Bounds on ground-state correlations in the Hubbard model on the frustrated diamond chain at n = 1

Spin-½ electrons move on an infinite one-dimensional lattice with sites A, B and C in each cell. Each cell's bonds, with the far end's cell offset in brackets, are of two types:
  α (sides): A–B, A–C, B–A(1), C–A(1), with t = 1
  β (short diagonals): B–C, with t = 0.3
Coordination numbers are 4 for A, and 3 for B and C.

  H = −Σ_bonds t T_ij + Σ_sites U d_i,

with T_ij = Σ_σ (c†_iσ c_jσ + h.c.), n_i = n_i↑ + n_i↓ and d_i = n_i↑ n_i↓. Here U = 1. There is n = 1 electron per site, and e is the ground-state energy per site. What can be proved about ⟨d(B0)⟩ and ⟨S(B0)·S(C0)⟩, with S_i the spin at i, and about other local means, in any ground state averaged over the translations and point symmetries of H? Sites are named by position, so B1 is site B of cell 1.

Bounds and proved ranges are rounded outwards (lower ends down, upper ends up). Percentages and ratios come from the printed numbers.

Averaging also over spin rotations changes none of the means bounded here. The state's expectation values (moments) have the given density, and obey four more kinds of constraint. Minimizing and maximizing a mean over all symmetric moments that do so is a semidefinite program, whose dual certifies the range.

Positivity: ⟨O†O⟩ ≥ 0 for every O on one bond, and for all linear combinations of the following. Operators are taken from windows: those of radius 0 to 2, counted in bonds, around the site B0 hold 1, 4 and 8 sites. The largest supplies c_i; b_i. That of radius 1 supplies S_i; {n_i, n_i²}; c_i c_i; c†_i c_j; c_i c_j; ñ_i c_j; S_i c_j; c†_i c_j c_j; S_i S_j; c†_i c_j c_k; S_i c_l; ñ_i c_l; ñ_i ñ_j c_k. Here a pair i, j is a bond; a triple i, j, k is any three connected sites; l is two bonds from i; ñ_i = n_i − 1; b_iσ = (2n_i,−σ − 1)c_iσ. Adjoints and all spin components are included. Positivity is also imposed for all O on the sites A0 B0 C0 A1. These involve 464 moments and give e ≥ −1.0835.

Energy: a ground state lies below every trial state. Uncorrelated sites, filled at random so as to minimize just the on-site terms, have energy 0. A Hartree–Fock state (local spins up to 0.28, a net spin of 0.16 per site) gives e ≤ −1.0049. Matrix-product states of bond dimension 16, 40 and 100 give e ≤ −1.0083, −1.0125 and −1.0137, the last with Sᶻ = 1/2 per cell. So the moments' energy is held below −1.0137.

Stationarity: ⟨[H, O]⟩ = 0 for every number-conserving O. A search among O of low degree gave 18 independent equations with no new moments, raising the bound to −1.0827. Of four simple examples, the three most violated without stationarity follow. We write P_ij = c†_i↑ c†_i↓ c_j↓ c_j↑ + h.c., X_ij = Σ_σ (c†_iσ c_jσ + h.c.) n_i,−σ, Y_ij = Σ_σ (c†_iσ c_jσ + h.c.)(n_i,−σ − n_j,−σ)², S_ij = ½ c†_i σ c_j + h.c. (σ being the Pauli matrices) and R_kij = c†_k↑ c†_k↓ (c_i↓ c_j↑ + c_j↓ c_i↑) + h.c.
O = Σ_σ n_i,−σ c†_iσ c_jσ − h.c., with i = B1, j = A1, gives after merging equivalent terms
  4⟨d(B1)⟩ − ⟨n(A1) n(B1)⟩ + 4⟨S(A1)·S(B1)⟩ + 2⟨P(A1,B1)⟩ − 0.5⟨X(A1,B1)⟩ + 0.5⟨X(B1,A1)⟩ + 0.5⟨Y(A1,B1)⟩ + ⟨X(B1,C1)⟩ + ⟨X(B0,B1)⟩ + ⟨X(C0,B1)⟩ − 0.15⟨n(B1) T(A1,C1)⟩ + 0.6⟨S(B1)·S(A1,C1)⟩ + 0.3⟨R(B1,A1,C1)⟩ − 0.5⟨n(B1) T(A1,A2)⟩ + 2⟨S(B1)·S(A1,A2)⟩ + ⟨R(B1,A1,A2)⟩ = 0.
Without stationarity, the moments found at the lowest and highest ⟨d(B0)⟩ make it −0.96 and 0.55.
O = Σ_σ c†_iσ c_jσ − h.c., with i = B1, j = A1, gives after merging equivalent terms
  −2⟨n(A1)⟩ + 2⟨n(B1)⟩ − 0.3⟨T(A1,B1)⟩ − ⟨X(A1,B1)⟩ + ⟨X(B1,A1)⟩ + ⟨T(B1,C1)⟩ − ⟨T(A1,A2)⟩ + ⟨T(B0,B1)⟩ + ⟨T(C0,B1)⟩ = 0.
From the best trial state's unrounded means these terms are about −1.82998, 2.08502, −0.26597, −0.40173, 0.46813, 0.08502, −0.07081, −0.03495 and −0.03496, with sum −0.00023. Without stationarity, the moments found at the lowest and highest ⟨d(B0)⟩ make it −0.87 and 0.57.
O = Σ_σ n_i,−σ c†_iσ c_jσ − h.c., with i = A1, j = B1, gives after merging equivalent terms
  4⟨d(A1)⟩ − ⟨n(A1) n(B1)⟩ + 4⟨S(A1)·S(B1)⟩ + 2⟨P(A1,B1)⟩ + 0.8⟨X(A1,B1)⟩ − 0.5⟨X(B1,A1)⟩ + 0.5⟨Y(A1,B1)⟩ + ⟨X(A1,A2)⟩ − 0.5⟨n(A1) T(B1,C1)⟩ + 2⟨S(A1)·S(B1,C1)⟩ + ⟨R(A1,B1,C1)⟩ − 0.5⟨n(A1) T(B0,B1)⟩ + 2⟨S(A1)·S(B0,B1)⟩ + ⟨R(A1,B0,B1)⟩ − 0.5⟨n(A1) T(C0,B1)⟩ + 2⟨S(A1)·S(C0,B1)⟩ + ⟨R(A1,C0,B1)⟩ = 0.
Without stationarity, the moments found at the lowest and highest ⟨d(B0)⟩ make it 0.26 and −0.17.

Stability: the state is a ground state of H − μN for some chemical potential μ, so ⟨O†[H − μN, O]⟩ ≥ 0. This is imposed for linear combinations of one-site operators from the window of radius 1. Since μ is unknown, they have to conserve N. For Hermitian O it is the sum rule ⟨[O, [H, O]]⟩ ≥ 0:
  O = d(B0) gives 2⟨X(B0,A0)⟩ + 0.3⟨X(B0,C0)⟩ ≥ 0;
  O = n(B0) gives 2⟨T(A0,B0)⟩ + 0.3⟨T(B0,C0)⟩ ≥ 0.

The table has the proved ranges as constraints are added, and then as some are weakened again.
constraints | ⟨d(B0)⟩ | ⟨S(B0)·S(C0)⟩ | seconds
single bonds and energy | 0.000 to 0.634 | −0.725 to 0.241 | 0.1
positivity and energy | 0.066 to 0.304 | −0.241 to 0.169 | 6
+ stationarity | 0.112 to 0.282 | −0.214 to 0.139 | 6
+ stability | 0.112 to 0.282 | −0.214 to 0.139 | 5
all four, with the mean-field ceiling −1.0049 | 0.108 to 0.295 | −0.228 to 0.141 | 5
no energy ceiling | 0.000 to 0.610 | −0.589 to 0.250 | 5
no energy ceiling and no stability | 0.000 to 0.623 | −0.589 to 0.250 | 5
For ⟨d(B0)⟩, stationarity narrows the range by 29%. With no ceiling it is 3.6 times as wide. For ⟨S(B0)·S(C0)⟩, stationarity narrows the range by 14%. With no ceiling it is 2.4 times as wide.

With all constraints, the proved ranges are these, beside uncertified values.
mean | bonds apart | proved range | best trial state | mean field
⟨n(B0)⟩ | 0 | 0.901 to 1.110 | 1.043 | 1.042
⟨n(A0)⟩ | 0 | 0.780 to 1.197 | 0.915 | 0.915
⟨d(B0)⟩ | 0 | 0.112 to 0.282 | 0.173 | 0.196
⟨d(A0)⟩ | 0 | 0.112 to 0.357 | 0.184 | 0.204
⟨T(A0,B0)⟩ | 1 | 0.842 to 0.937 | 0.887 | 0.892
⟨T(B0,C0)⟩ | 1 | −0.279 to 0.847 | 0.085 | 0.145
⟨T(A0,A1)⟩ | 2 | −0.670 to 0.433 | 0.071 | 0.055
⟨S(B0)·S(C0)⟩ | 1 | −0.214 to 0.139 | 0.116 | 0.096
⟨S(A0)·S(B0)⟩ | 1 | −0.216 to −0.029 | −0.110 | −0.095
⟨S(A0)·S(A1)⟩ | 2 | −0.116 to 0.085 | 0.010 | 0.006
⟨n(B0) n(C0)⟩ | 1 | 0.688 to 1.220 | 1.012 | 0.996
⟨n(A0) n(B0)⟩ | 1 | 0.753 to 1.055 | 0.864 | 0.855
⟨n(A0) n(A1)⟩ | 2 | 0.553 to 1.429 | 0.831 | 0.835
⟨P(A0,B0)⟩ | 1 | 0.011 to 0.165 | 0.090 | 0.099
⟨P(B0,C0)⟩ | 1 | −0.215 to 0.168 | −0.073 | −0.085

The sign of the spin correlation is antiferromagnetic for ⟨S(A0)·S(B0)⟩, and left open for ⟨S(B0)·S(C0)⟩ and ⟨S(A0)·S(A1)⟩. The ranges exclude none of the mean-field values. The energy itself is known to 6.8% of the 1.0137 gained over the uncorrelated sites: −1.0827 ≤ e ≤ −1.0137.